The saturation field of the Kondo–Heisenberg model on the triangular lattice

Spin-½ electrons move on an infinite two-dimensional lattice. Each site i also has a localized spin ½, labelled i′. The bond vectors, in the lattice basis, are (1,0), (0,1), (1,1). Each site has six bonds.

  H = Σ_bonds [−t T_ij + J′ S_i′·S_j′] + Σ_sites J_K S_i·S_i′,

with T_ij = Σ_σ (c†_iσ c_jσ + h.c.), n_i = n_i↑ + n_i↓ and S_i the spin at i. Here t = 1, J′ = 2 and J_K = −4. There is n = 1 electron per site. A field adds −ω times the total Sᶻ. What is the least ω = ω_c at which the state with all spins up is a ground state?

Bounds are rounded outwards (lower ones down, upper ones up), and Lanczos's values of Δ up; a tiny safety margin can shift even round values. Percentages come from the printed bounds.

A lower bound on ω_c. The polarized state cannot hop, and is an eigenstate of H with energy 0.5 per site. If one flipped spin changes H by Δ, a dilute gas of them wins for ω < −Δ. Apply S⁻_i + 3 S⁻_i′, summed over the cells R with phase exp(ik·R) at k = (0, π). Lanczos's recursion from this state has the diagonal elements −6.4, 194/35, −134/301, ≈3.3666, ≈1.8702 and squared couplings 2.24, 860/49, 36596/1849, ≈10.772. Numbers marked ≈ are rounded from exact fractions, which the later steps use. Two vectors give Δ = −3/7 − √(43681/1225 + 2.24) ≤ −6.5847, and further ones −6.6395, −6.6765 and −6.6860.
A larger basis has every configuration, up to translation, that H reaches in a few steps from a flip within one site. With 128 of them, the lowest Δ is about 0.000 at k = (0, 0), −3.631 at (0, π/2), −6.695 at (0, π), −2.028 at (π/3, −π/3), −5.063 at (2π/3, −2π/3), −7.624 at (2π/3, 2π/3) and −6.745 at (π, π/2). At k = (2π/3, 2π/3) the proved bounds are:
steps | configurations | ω_c is at least
1 | 8 | 7.5427
2 | 20 | 7.5923
3 | 38 | 7.6120
4 | 62 | 7.6198
6 | 128 | 7.6241
9 | 272 | 7.6249
Going on to 470 configurations adds nothing at this precision.
The flip can also fall apart. A hole at k = (2π/3, 2π/3) changes H by at most −1.9999, and a distant down electron at k = (0, 0) by at most −5.0000, so ω_c ≥ 6.9999, which is no better.

An upper bound. Spread the terms of one cell of H − ωSᶻ − μ Σ n_i over equivalent places in a cluster operator h. The whole is then a positive sum of symmetric copies of h, so if all spins up is lowest in each, it is an exact ground state. The table has the least ω for which this was proved, with each type of term's total shared equally and with the shares optimized. Sites are named by position, so 10 is the site at (1,0).
row | sites | bonds | equal weights | optimized | excess over 7.6249 | seconds
(a) | 00 01 | 1 | 11.455 | 11.455 | 50% | <0.1
(b) | 00 01 11 | 3 | 8.259 | 8.259 | 8.3% | <0.1
(c) | 00 01 10 11 | 5 | 8.839 | 8.132 | 6.7% | 0.5

Row (a), with sites numbered from 1 as listed, has bonds 12. At ω = 11.46 and μ = 0, take
  h = −3 T_12 − 4(S_1·S_1′ + S_2·S_2′)/2 + 6 S_1′·S_2′ − 11.46(Sᶻ_1 + Sᶻ_2)/2 − 11.46(Sᶻ_1′ + Sᶻ_2′)/2.
All spins up has −10.96. With Sᶻ lower by ½, 1, 3/2, … the lowest levels exceed that by about 0.37, 0.003, 0.54, 0.35, 6.27, 11.46, 17.56, 22.92. So ω_c ≤ 11.46. The table's 11.455 has a separate certificate, not shown, with less rounded coefficients.

Row (b) has bonds 12 13 23. At ω = 8.26 and μ = −0.876, take
  h = −3(T_12 + T_13 + T_23)/3 − 4(S_1·S_1′ + S_2·S_2′ + S_3·S_3′)/3 + 6(S_1′·S_2′ + S_1′·S_3′ + S_2′·S_3′)/3 + 0.876(n_1 + n_2 + n_3)/3 − 8.26(Sᶻ_1 + Sᶻ_2 + Sᶻ_3)/3 − 8.26(Sᶻ_1′ + Sᶻ_2′ + Sᶻ_3′)/3.
All spins up has −6.884. The levels exceed that by about 0.002, 0.0005, 0.11, 0.10, 0.47, 2.81, 3.22, 5.61, 8.37, 11.01, 13.77, 16.52. So ω_c ≤ 8.26. The table's 8.259 has a separate certificate.

Row (c) has bonds 12 13 14 24 34. At ω = 8.14 and μ = −1.202, take
  h = −2(T_12 + T_13 + T_24 + T_34)/4 − T_14 − 3.03(S_1·S_1′ + S_4·S_4′)/2 − 0.97(S_2·S_2′ + S_3·S_3′)/2 + 4.003(S_1′·S_2′ + S_1′·S_3′ + S_2′·S_4′ + S_3′·S_4′)/4 + 1.997 S_1′·S_4′ + 0.854(n_1 + n_4)/2 + 0.348(n_2 + n_3)/2 − 5.583(Sᶻ_1 + Sᶻ_4)/2 − 2.557(Sᶻ_2 + Sᶻ_3)/2 − 5.344(Sᶻ_1′ + Sᶻ_4′)/2 − 2.796(Sᶻ_2′ + Sᶻ_3′)/2.
All spins up has −6.438. The levels exceed that by about 0.06, 0.002, 0.10, 0.09, 0.23, 0.70, 0.96, 1.37, 2.08, 3.54, 4.24, 5.96, 8.46, 10.98, 13.84, 16.28. So ω_c ≤ 8.14. The table's 8.132 has a separate certificate.

Row (c) is best, and equal weights reach only 8.259. Result: 7.6249 ≤ ω_c ≤ 8.132. So no larger complex can lie more than 0.5071 per flip below the best of the trial states. The upper bound comes from the separate certificate for row (c).